The mixture A₄BC in a three-dimensional trap, with Gaussian forces

Four bosons A of mass 3, one particle B of mass 6 and one particle C of mass 1 move in ℝ³, each with p²/2m + ½mx² (ħ = ω = 1). A pair at distance r has V = 0 for AA, V = 4 exp(−r²/2.25) for AB, V = −3 exp(−r²/2.25) for AC and V = −4 exp(−r²/2.25) for BC. E is the ground-state energy.

Bounds, including those on the pairs' levels, are rounded outwards (lower ones down, upper ones up). The gap and percentages come from the printed numbers.

The total mass is 12 + 6 + 1 = 19. Post's identity makes H − 3/2 a sum of pair terms ½wp² + ½kr² + V, with k = mm′/19 and w = (m + m′)²/(19mm′). Bazley's projection certifies their levels.
pair | number | k | w | √(wk) | first order | level ≥
AA | 6 | 9/19 | 4/19 | 0.31579 | 0.4737 + 0 | 0.4736
AB | 4 | 18/19 | 9/38 | 0.47368 | 0.7105 + 2.9603 | 2.8450
AC | 4 | 3/19 | 16/57 | 0.2105 | 0.3158 − 1.4927 | −1.7768
BC | 1 | 6/19 | 49/114 | 0.3684 | 0.5526 − 2.1376 | −2.2315
So E ≥ 1.5 + 6 × 0.4736 + 4 × 2.8450 − 4 × 1.7768 − 2.2315 = 6.3829.

The internal kinetic energy of A₄ can be reshared, since any normalized mix of pᵢ − P/N, pⱼ − P′/N′ and two species' relative momentum is conjugate to r, with P and P′ their total momenta. A share s from N bosons of total mass M gives like pairs w = 4s/M, and n unlike pairs √w = Σ√(s(N − 1)²/Mn) + √((M + M′)²/19MM′n). A gives 0.497 (was 12/19) to AA, 0.065 (was 6/19) to AB and 0.438 (was 1/19) to AC (0.38 s to optimize).
pair | w, rounded down | √(wk) | first order | level ≥
AA | 0.497 × 1/3 ≥ 0.16566 | 0.2801 | 0.4202 + 0 | 0.4201
AB | [√(0.065 × 3/16) + √(9/152)]² ≥ 0.12512 | 0.34429 | 0.5164 + 3.1954 | 2.7470
AC | [√(0.438 × 3/16) + √(169/912)]² ≥ 0.51415 | 0.2849 | 0.4274 − 1.2402 | −1.3993
BC | 49/114 ≥ 0.42982 | 0.3684 | 0.5526 − 2.1376 | −2.2315
Now E ≥ 1.5 + 6 × 0.4201 + 4 × 2.7470 − 4 × 1.3993 − 2.2315 = 7.1799.

From above take exp(−½Σar²), with a = 0.6 for AA, 0.14 for AB, 0.53 for AC and 0.65 for BC. A pair has ⟨r²⟩ = (3/2)R and ⟨exp(−r²/2.25)⟩ = (1 + R/2.25)^(−3/2), where R is its resistance in a network of conductances a. Modes within A have stiffness 4 × 0.6 + 1 × 0.14 + 1 × 0.53 = 3.07. Energies are rounded up.
pair | R | (3/4)a(1/m + 1/m′) | (3/4)kR | ⟨V⟩ | all such pairs
AA | 2/3.07 ≈ 0.6515 | 0.3000 | 0.2315 | 0 | 3.1890
AB | (3/4)/3.07 + 1/1.05747 ≈ 1.18995 | 0.0525 | 0.8455 | 2.1160 | 12.0560
AC | (3/4)/3.07 + 1/2.42083 ≈ 0.65738 | 0.5300 | 0.0779 | −2.0424 | −5.7380
BC | 1/1.093 ≈ 0.9149 | 0.5688 | 0.2167 | −2.3976 | −1.6121
With the centre of mass, E ≤ 9.3949.

So 7.1799 ≤ E ≤ 9.3949. The gap 2.2150 is 12% of the trial state's Σ|⟨V⟩| = 19.0, and resharing closed 26% of Post's. Gaussians of the unrounded widths overshoot the reshared levels by totals of 0.0127 for AA, 1.1734 for AB, 0.0856 for AC and 0.4029 for BC, leaving 0.5404 for the trial state's extra kinetic energy and rounding. Whether E is above the free 9 stays open.

Changing only AB gives:
V for AB | A's share to AB | Post | reshared | upper
−4 exp(−r²/2.25) | 0.49 | −15.110 | −14.487 | −14.433
2 exp(−r²/2.25) | 0.046 | 3.087 | 3.912 | 4.484
8 exp(−r²/2.25) | 0.1 | 9.720 | 10.420 | 16.066